32 bosons on Haldane's sphere at 2l = 14 with Coulomb repulsion

N = 32 bosons share the 15 orbitals of one Landau level on a sphere, a finite shell with l = 7. That is the value 2l = (1/2) N − 2 of the Read–Rezayi ν = 2 state. With n_m the number of pairs of angular momentum 2l − m (m even), and Haldane's pseudopotentials V_m as coefficients,
H = 0.9446 n₀ + 0.367 n₂ + 0.278 n₄ + 0.239 n₆ + 0.2176 n₈ + 0.2052 n₁₀ + 0.1983 n₁₂ + 0.1955 n₁₄.
These are the rounded values for 1/r (in units of e²/εℓ) in the n = 0 Landau level, with r the chord in magnetic lengths ℓ and radius √7. There is no neutralizing background. Bound the ground-state energy E.

Bounds are rounded outwards (lower ones down, upper ones up), and the certificate's constant down. Gaps come from the printed numbers.

The 8 numbers n_m ≥ 0 sum to 496. Spread evenly over the pair states they give 216.31, the mean energy of all 2.4×10¹¹ states. The occupations 4 0 0 0 12 0 0 0 0 0 12 0 0 0 4 of the L_z orbitals give E ≤ 186.87. An unrestricted condensate (0.2 s) gives E ≤ 190.08. Gaps to the best upper bound are given as shares of the 29.44 gained below that mean.

Minimizing ⟨H⟩ over mean n_m, under conditions that every state obeys, bounds E from below. The rank-k density multipole has the square G_k = 32 + 2 Σ R_k(m) n_m ≥ 0, where the 6j symbol in R_k(m) = 15(−1)^m{7 7 14−m; 7 7 k} makes it a polynomial in x = (14 − m)(15 − m)/112 − 1: R₁ = x, R₂ = (336 x² + 3 x − 112)/221.
With G₁ alone, the minimum 137.06 has n₄ ≈ 474.95 and n₆ = 400/19, where R₁ ≈ −0.018, −0.357 and G₁ = 0. Dually, with rounded multipliers, every V_m ≥ 0.2800 + 0.1149 R₁, and Σ R_k n_m ≥ −16, so E ≥ 496·0.2800 − 16·0.1149 ≥ 137.04.
With G₁ and G₂ alone, the minimum 151.34 has n₂ ≈ 257.88, n₄ ≈ 123.01 and n₁₄ ≈ 115.11, where R₂ ≈ −0.267, −0.507, 1.000 and G₁ = G₂ = 0. Dually, again with rounded multipliers, every V_m ≥ 0.3129 + 0.1801 R₁ + 0.0627 R₂, so E ≥ 496·0.3129 − 16·0.2428 ≥ 151.31.
With G₁, …, G₃ alone, the minimum 170.77 has n₀ ≈ 38.65, n₂ ≈ 233.10, n₈ ≈ 217.95 and n₁₀ ≈ 6.30, where R₃ ≈ 0.446, −0.461, 0.345, −0.137 and G₁ = G₂ = G₃ = 0.
With G₁, …, G₄ alone, the minimum 176.21 has n₀ ≈ 52.05, n₂ ≈ 189.51, n₆ ≈ 138.67, n₈ ≈ 78.12 and n₁₄ ≈ 37.65, where R₄ ≈ 0.258, −0.180, 0.004, −0.431, 1.000 and G₁ = G₂ = G₃ = G₄ = 0.
Each row gives the bound, and the multipole that its minimum violates most, both from unrounded n_m.
conditions | E ≥ | gap | worst multipole | time
G_k, k ≤ 1 | 137.06 | 169% | G₂ = −463 | <1 ms
G_k, k ≤ 2 | 151.34 | 121% | G₃ = −435 | <1 ms
G_k, k ≤ 3 | 170.77 | 55% | G₄ = −222 | <1 ms
G_k, k ≤ 4 | 176.21 | 36% | G₉ = −41 | 1 ms
G_k, k ≤ 5 | 176.35 | 36% | all ≥ 0 | 1 ms
Onsager's choice, subtracting the potential's own multipole expansion, gives 172.57 (gap 49%).

A rounded certificate for the full linear program subtracts
0.1714 G₁ + 0.1306 G₂ + 0.0778 G₃ + 0.0315 G₄ + 0.0063 G₅
from H, leaving the constant −13.36320 and pair energies ≥ 0.38230. So E ≥ 496·0.38230 − 13.36320 ≥ 176.25. The best trial state's excess of 10.62 over that sits, by unrounded values, in G₁ (34%), G₂ (31%), G₃ (17%), G₄ (10%) and n₄ (4%), with the other 4% in smaller terms. The unrounded certificate, which isn't printed, proves the stronger 176.35.

In all, 176.35 ≤ E ≤ 186.87, with the lower bound from the unrounded certificate.

The mean n_m at each optimum, and the structure factor from all the unrounded n_m (uncertified):
m | x | spread evenly | linear program | best trial
0 | 0.88 | 119.87 | 52.40 | 71.15
2 | 0.39 | 103.33 | 187.95 | 154.16
4 | −0.02 | 86.80 | 0 | 51.87
6 | −0.36 | 70.27 | 150.13 | 88.69
8 | −0.63 | 53.73 | 56.31 | 85.33
10 | −0.82 | 37.20 | 0 | 9.80
12 | −0.95 | 20.67 | 43.43 | 13.66
14 | −1.00 | 4.13 | 5.78 | 21.33
G_k/32 for k = 1, …, 12, linear program: 0, 0, 0, 0, 0, 8.72, 6.41, 1.40, 1.47, 1.12, 5.29, 4.04.
Best trial: 0.66, 0.78, 0.74, 1.07, 1.40, 7.12, 2.39, 4.41, 1.77, 2.66, 2.18, 5.41.

Adding ⟨H⟩ ≤ 186.87 and extremizing each quantity proves that every ground state has 52.40 ≤ ⟨n₀⟩ ≤ 79.89, 57.98 ≤ ⟨n₂⟩ ≤ 200.20, ⟨G₆⟩ ≤ 327.78 and G₁ ≤ 61.2. As L(L + 1) = 56 G₁, its angular momentum is L ≤ 58, out of a possible 224.